The hyperfine ground state of a manganese ion with 7 nuclei

A spin 2, S₁, has H = Σ A S₁·I (model values, MHz) with 1 × ⁵⁵Mn (I = 5/2, A = 50), 2 × ¹⁴N (I = 1, A = 8) and 4 × ³⁵Cl (I = 3/2, A = 3). Bound the lowest energy E₀.

Bounds are rounded outwards (lower ones down, upper ones up), term by term in the sums for δ. Errors come from the printed bounds.

E₀ is at least the sum of the minima of H's parts, and for spins a ≤ b a dot product lies between −a(b+1) and ab. Nucleus by nucleus, E₀ ≥ −50×2×(5/2 + 1) − 2×8×1×(2 + 1) − 4×3×(3/2)×(2 + 1) = −452.

Call the groups' total spins S₂ to S₄. A star of bonds has no sign problem, so by Perron–Frobenius the ground state has each at its largest size, K = 5/2 for S₂, 2×1 = 2 for S₃ and 4×3/2 = 6 for S₄. Lieb–Mattis gives its total spin, S = |5/2 + 2 + 6 − 2| = 17/2. The collinear state gives E₀ ≤ −2×(50×5/2 + 8×2 + 3×6) = −318, and group by group E₀ ≥ −50×2×(5/2 + 1) − 8×2×(2 + 1) − 3×2×(6 + 1) = −440.

Slice the couplings into nested layers, each with one coupling to a sum of spins S(…):
  42 S₁·S₂ ≥ −42×2×(5/2 + 1) = −294
  5 S₁·S(2,3) ≥ −5×2×(9/2 + 1) = −55
  3 S₁·S(2,3,4) ≥ −3×2×(21/2 + 1) = −69
So E₀ ≥ −418.

Split S₁ into 4 spins 1/2, and minimize each alone. For spin 1/2 and A > 0 the ground state has every group up and the central spin down, mixed with single flip-flops. Its energy is −ΣAK/2 − δ, where the secular equation reads δ = Σ A²K/(2ΣAK + 2δ − A). Here 2ΣAK = 318 and A²K = 50²×5/2 = 6250, 8²×2 = 128, 3²×6 = 54. The right side falls with δ, so upper and lower bounds alternate, starting from half the largest A:
  δ ≤ 25 gives δ ≥ 6250/318 + 128/360 + 54/365 ≥ 19.65 + 0.35 + 0.14 = 20.14
  δ ≥ 20.14 gives δ ≤ 6250/308.28 + 128/350.28 + 54/355.28 ≤ 20.28 + 0.37 + 0.16 = 20.81
  δ ≤ 20.81 gives δ ≥ 6250/309.62 + 128/351.62 + 54/356.62 ≥ 20.186 + 0.364 + 0.151 = 20.701
  δ ≥ 20.701 gives δ ≤ 6250/309.402 + 128/351.402 + 54/356.402 ≤ 20.201 + 0.365 + 0.152 = 20.718
So E₀ ≥ −4×(318/4 + 20.718) = −400.872.

From above, couple spins of sizes a and b to c (a ⊗ b → c), step by step. In a coupled state Sᵢ acts as gᵢS(X) (projection theorem), with g = 1 at first. Joining X to Y adds the energy G times the product S(X)·S(Y), where G = Σ A gᵢgⱼ over the bonds between them:
  Align S(3,4) to 8: g = 1/4 for spin 2 and 3/4 for spin 6.
  S₁ with S₂, 2 ⊗ 5/2 → 1/2: product (0.75 − 6 − 8.75)/2 = −7, G = 50, energy −350; g scales by (6 − 7)/0.75 = −4/3 and 7/3.
  S(1,2) with S(3,4), 1/2 ⊗ 8 → 17/2: product (80.75 − 0.75 − 72)/2 = 4, G = 8×(−4/3)×(1/4) + 3×(−4/3)×(3/4) = −17/3, energy −68/3.
So E₀ ≤ −350 − 68/3 = −1118/3, with S = 17/2.

Diagonalizing 35 states certifies −392.77 ≤ E₀ ≤ −392.76 MHz. Measured from the upper end, and relative to the 74.76 that it gains below the collinear state, the errors are 79% for nuclei, 63% for groups, 34% for layers, 11% for δ and 27% for the coupled state. At total Sᶻ = 17/2, ⟨Sᶻ⟩ ≈ −1.413 for S₁, 1.945 for S₂, 1.978 for S₃ and 5.990 for S₄.